Testing eleven moments of four fermion modes

The c are fermion operators, and n = c†c. Does any state have these means?
  (a) ⟨n₁⟩ = 0.36, ⟨n₃⟩ = 0.16, ⟨n₄⟩ = 0.8, ⟨n₁n₂⟩ = 0.04, ⟨n₁n₄⟩ = 0.16, ⟨n₂n₄⟩ = 0.64, ⟨c†₁c₄⟩ = −0.16, ⟨n₂c†₁c₄⟩ = −0.16, ⟨n₃c†₁c₂⟩ = 0, ⟨n₃c†₁c₄⟩ = 0, ⟨n₃c†₂c₄⟩ = 0
  (b) ⟨n₁⟩ = 0.98, ⟨n₃⟩ = 0.16, ⟨n₄⟩ = 0.2, ⟨n₁n₂⟩ = 0.24, ⟨n₁n₄⟩ = 0.14, ⟨n₂n₄⟩ = 0.06, ⟨c†₁c₄⟩ = −0.02, ⟨n₂c†₁c₄⟩ = −0.42, ⟨n₃c†₁c₂⟩ = −0.3, ⟨n₃c†₁c₄⟩ = 0, ⟨n₃c†₂c₄⟩ = 0
  (c) ⟨n₁⟩ = 0.8, ⟨n₃⟩ = 1, ⟨n₄⟩ = 0.4, ⟨n₁n₂⟩ = 0.2, ⟨n₁n₄⟩ = 0.1, ⟨n₂n₄⟩ = 0.4, ⟨c†₁c₄⟩ = −0.3, ⟨n₂c†₁c₄⟩ = −0.5, ⟨n₃c†₁c₂⟩ = 0, ⟨n₃c†₁c₄⟩ = −0.1, ⟨n₃c†₂c₄⟩ = 0.3
  (d) ⟨n₁⟩ = 0.2, ⟨n₃⟩ = 0.95, ⟨n₄⟩ = 0.95, ⟨n₁n₂⟩ = 0.05, ⟨n₁n₄⟩ = 0.1, ⟨n₂n₄⟩ = 0.5, ⟨c†₁c₄⟩ = −0.15, ⟨n₂c†₁c₄⟩ = −0.4, ⟨n₃c†₁c₂⟩ = 0.05, ⟨n₃c†₁c₄⟩ = −0.05, ⟨n₃c†₂c₄⟩ = −0.45

(a) For A = x₁·n₁c₂ + x₂·n₁c₄ + x₃·n₃c₁ + x₄·c†₄c₂c₁ with real x, every state has ⟨A†A + AA†⟩ = xᵀMx ≥ 0 (the T2 condition). Here Mᵢⱼ is the real part of ⟨Oᵢ†Oⱼ + OⱼOᵢ†⟩, for the operators O in A. The given means are real, so the adjoint of each operator has the same mean:
  M₁₁ = ⟨n₁⟩; M₁₂ = 0; M₁₃ = −⟨n₃c†₁c₂⟩; M₁₄ = −⟨c†₁c₄⟩ + ⟨n₂c†₁c₄⟩
  M₂₂ = ⟨n₁⟩; M₂₃ = −⟨n₃c†₁c₄⟩; M₂₄ = 0
  M₃₃ = ⟨n₃⟩; M₃₄ = ⟨n₃c†₂c₄⟩
  M₄₄ = ⟨n₄⟩ + ⟨n₁n₂⟩ − ⟨n₁n₄⟩ − ⟨n₂n₄⟩
With the given numbers, M = [[0.36, 0, 0, 0], [0, 0.36, 0, 0], [0, 0, 0.16, 0], [0, 0, 0, 0.04]]. No principal 2 × 2 minor is negative. Completing squares,
  25xᵀMx = 9x₁² + 9x₂² + 4x₃² + x₄².

No square has a negative coefficient, which proves nothing by itself. But the means are those of |1100⟩ + 2|1010⟩ − 2|1001⟩ + 4|0101⟩ (created in the order of the modes), of squared norm 25.

(b) With the given numbers, M = [[0.98, 0, 0.3, −0.4], [0, 0.98, 0, 0], [0.3, 0, 0.16, 0], [−0.4, 0, 0, 0.24]]. Completing squares,
  50xᵀMx = 49x₂² + (4/3)(−5x₁ + 3x₄)² + (1/8)(15x₁ + 8x₃)² − (299/24)x₁².

The squared forms are independent, so a negative coefficient makes xᵀMx negative for some x, and no state has these means. For example, A = n₁c₂ − n₃c₁ + c†₄c₂c₁ demands ⟨n₁⟩ + ⟨n₃⟩ + ⟨n₄⟩ − 2⟨c†₁c₄⟩ + ⟨n₁n₂⟩ − ⟨n₁n₄⟩ − ⟨n₂n₄⟩ + 2⟨n₂c†₁c₄⟩ + 2⟨n₃c†₁c₂⟩ − 2⟨n₃c†₂c₄⟩ ≥ 0, but 0.98 + 0.16 + 0.2 − 2·(−0.02) + 0.24 − 0.14 − 0.06 + 2·(−0.42) + 2·(−0.3) = −0.02.

(c) With the given numbers, M = [[0.8, 0, 0, −0.2], [0, 0.8, 0.1, 0], [0, 0.1, 1, 0.3], [−0.2, 0, 0.3, 0.1]]. Completing squares,
  10xᵀMx = (1/2)(4x₁ − x₄)² + (1/2)(6x₃ + x₄)² + (1/8)(8x₂ + x₃)² − (65/8)x₃².

No state has these means: A = n₁c₂ − n₃c₁ + 3c†₄c₂c₁ demands ⟨n₁⟩ + ⟨n₃⟩ + 9⟨n₄⟩ − 6⟨c†₁c₄⟩ + 9⟨n₁n₂⟩ − 9⟨n₁n₄⟩ − 9⟨n₂n₄⟩ + 6⟨n₂c†₁c₄⟩ + 2⟨n₃c†₁c₂⟩ − 6⟨n₃c†₂c₄⟩ ≥ 0, but 0.8 + 1 + 9·0.4 − 6·(−0.3) + 9·0.2 − 9·0.1 − 9·0.4 + 6·(−0.5) − 6·0.3 = −0.3.

(d) With the given numbers, M = [[0.2, 0, −0.05, −0.25], [0, 0.2, 0.05, 0], [−0.05, 0.05, 0.95, −0.45], [−0.25, 0, −0.45, 0.4]]. Completing squares,
  20xᵀMx = (1/4)(4x₂ + x₃)² + (1/4)(4x₁ − x₃ − 5x₄)² + (1/28)(−41x₃ + 7x₄)² − (1163/28)x₃².

No state has these means: A = 2n₁c₂ + n₃c₁ + 2c†₄c₂c₁ demands 4⟨n₁⟩ + ⟨n₃⟩ + 4⟨n₄⟩ − 8⟨c†₁c₄⟩ + 4⟨n₁n₂⟩ − 4⟨n₁n₄⟩ − 4⟨n₂n₄⟩ + 8⟨n₂c†₁c₄⟩ − 4⟨n₃c†₁c₂⟩ + 4⟨n₃c†₂c₄⟩ ≥ 0, but 4·0.2 + 0.95 + 4·0.95 − 8·(−0.15) + 4·0.05 − 4·0.1 − 4·0.5 + 8·(−0.4) − 4·0.05 + 4·(−0.45) = −0.65.